⁸³As in the f5/2–p3/2–p1/2–g9/2 shell model with pairing and quadrupole forces, spin 5/2

⁸³As is modelled as five protons outside an inert ⁷⁸Ni core, in the finite basis of the orbits 0f5/2, 1p3/2, 1p1/2 and 0g9/2 at ε = 0, 1.1, 2.5 and 4 MeV. They interact only through pairing of time-reversed states, with G = 0.25 MeV (so that a J = 0 pair in one orbit gains (j + ½)G), and the force −0.03 MeV·(r₁r₂/b²)² P₂(cos θ₁₂) between distinct nucleons, for oscillator orbitals of length b. Bound E, the lowest of the 260 levels with spin I = 5/2 and either parity.

After allowing for any numerical error, bounds are rounded outwards (lower ones down, upper ones up). Gaps come from the printed numbers, and each set of other percentages is rounded to sum to 100%, counting any unlisted rest.

Some diagonal elements of the interaction V, in MeV:
f5/2–f5/2, J = 0, 2, 4: −0.89, −0.01, 0.07
f5/2–p3/2, J = 1…4: −0.09, −0.002, 0.09, −0.02
f5/2–p1/2, J = 2, 3: −0.02, 0.08
p3/2–p3/2, J = 0, 2: −0.62, 0.07
p3/2–p1/2, J = 1, 2: 0.12, 0.02
p1/2–p1/2, J = 0: −0.25
Between J = 0 pairs in f5/2, p3/2, p1/2, g9/2, V ≈ [−0.89, −0.64, −0.58, −0.97; −0.64, −0.62, −0.53, −0.79; −0.58, −0.53, −0.25, −0.56; −0.97, −0.79, −0.56, −1.47].

Average over all determinants of (f5/2)⁵. Pair counts times means of the unrounded V are 10·(−0.022) for f5/2–f5/2. With Σε = 0, this centroid, taken without regard to spin, is −0.22.

H is the sum over 10 pairs of V + (ε₁ + ε₂)/4, whose lowest eigenvalues are at least −2.157 (J = 0⁺), −0.039 (J = 2⁺), 0.056 (J = 4⁺) and 0.184 (J = 1⁺). So E ≥ 10·(−2.157) ≥ −21.57. By Sasaki's bound one pair state holds at most (5 − 1)/2 = 2 pairs, so filling the multiplets gives E ≥ 2·(−2.157) + 8·(−0.039) ≥ −4.63.

Minimizing ⟨H⟩ over two-body density matrices that obey necessary conditions gives a lower bound. Coupled to good angular momentum, the matrix has 65 entries, with ⟨I²⟩ = 35/4 (which fixes the spin only on average). D, Q and G require ⟨O†O⟩ ≥ 0 for O = aa, a†a† and a†a, and T1 and T2 require ⟨O†O + OO†⟩ ≥ 0 for a†a†a† and a†a†a, in blocks labelled by the rank and parity of O. Where a row's optimum clearly violates a block not yet imposed, one is named.
conditions | blocks, largest size | E ≥ | gap | violated eigenvalue | time
D | 13, 6 | −11.75 | 365% | G(1⁺): −0.83 | 30 ms
DQ | 26, 6 | −11.75 | 365% | G(1⁺): −0.83 | 40 ms
DG | 29, 9 | −1.44 | 24% | T1(1/2⁻): −0.086 | 80 ms
DQG | 42, 9 | −1.44 | 24% | T1(1/2⁻): −0.086 | 0.1 s
+T1 | 63, 16 | −1.40 | 23% | T2(1/2⁻): −0.039 | 0.2 s
+T2 | 88, 50 | −1.22 | 17% | – | 1 s
From above, diagonalization in the better parity sector (999 states, 50 ms) gives −0.72. So −1.22 ≤ E ≤ −0.72 MeV, with the lower bound from the +T2 row, whose own certificate isn't printed. Gaps to that upper bound are shares of 3.02 MeV, the depth of V's lowest eigenvalue.

In the trial state, the DQG certificate's squares make up its gap of 0.72 MeV (G 96%, D 4%). Of its 16 G blocks, these matter most. Listed, from unrounded values, are the lowest eigenvalue at the DQ optimum, the MeV lost if the block is dropped, its squares' value in the trial state, and the main transitions in its leading square.
block | eigenvalue | loss | value | transitions
(3⁺) | −0.83 | 0.39 | 0.34 | 98% g9/2→g9/2
(1⁺) | −0.83 | 0.34 | 0.13 | 84% g9/2→g9/2, 7% f5/2→f5/2, 5% p3/2→p3/2
(2⁺) | −0.77 | 0.050 | 0.17 | 84% p3/2→f5/2, 12% f5/2→p3/2
(2⁻) | −0.44 | 0.037 | 0.02 | 99% g9/2→f5/2
(3⁻) | −0.28 | 0.023 | 0.01 | 72% g9/2→f5/2, 25% g9/2→p3/2

The orbits' occupations (uncertified), and the number of pairs in the fullest J = 0 state:
optimum | f5/2 | p3/2 | p1/2 | g9/2 | pairs
DQ | 2.37 | 1.10 | 0.48 | 1.04 | 7.11
DQG | 4.06 | 0.68 | 0.09 | 0.17 | 1.51
+T1 | 4.11 | 0.63 | 0.09 | 0.17 | 1.52
+T2 | 4.13 | 0.59 | 0.08 | 0.20 | 1.50
diagonalization | 4.49 | 0.39 | 0.05 | 0.07 | 0.89

The lowest level of each of these spins, with the same H, has these two lower bounds and upper bound:
I | DQG | +T2 | E ≤
1/2 | −1.69 | −1.61 | 0.70
3/2 | −1.60 | −1.47 | −0.38
5/2 | −1.44 | −1.22 | −0.72
7/2 | −1.18 | −0.86 | 0.81
9/2 | −0.80 | −0.39 | 0.90
11/2 | −0.32 | 0.18 | 1.00
13/2 | 0.26 | 0.87 | 2.48
These figures can't order I = 1/2, 3/2 or 7/2 against I = 5/2. Above the I = 5/2 level, I = 9/2 lies at 0.33 to 2.12, I = 11/2 lies at 0.90 to 2.22 and I = 13/2 lies at 1.59 to 3.70 MeV.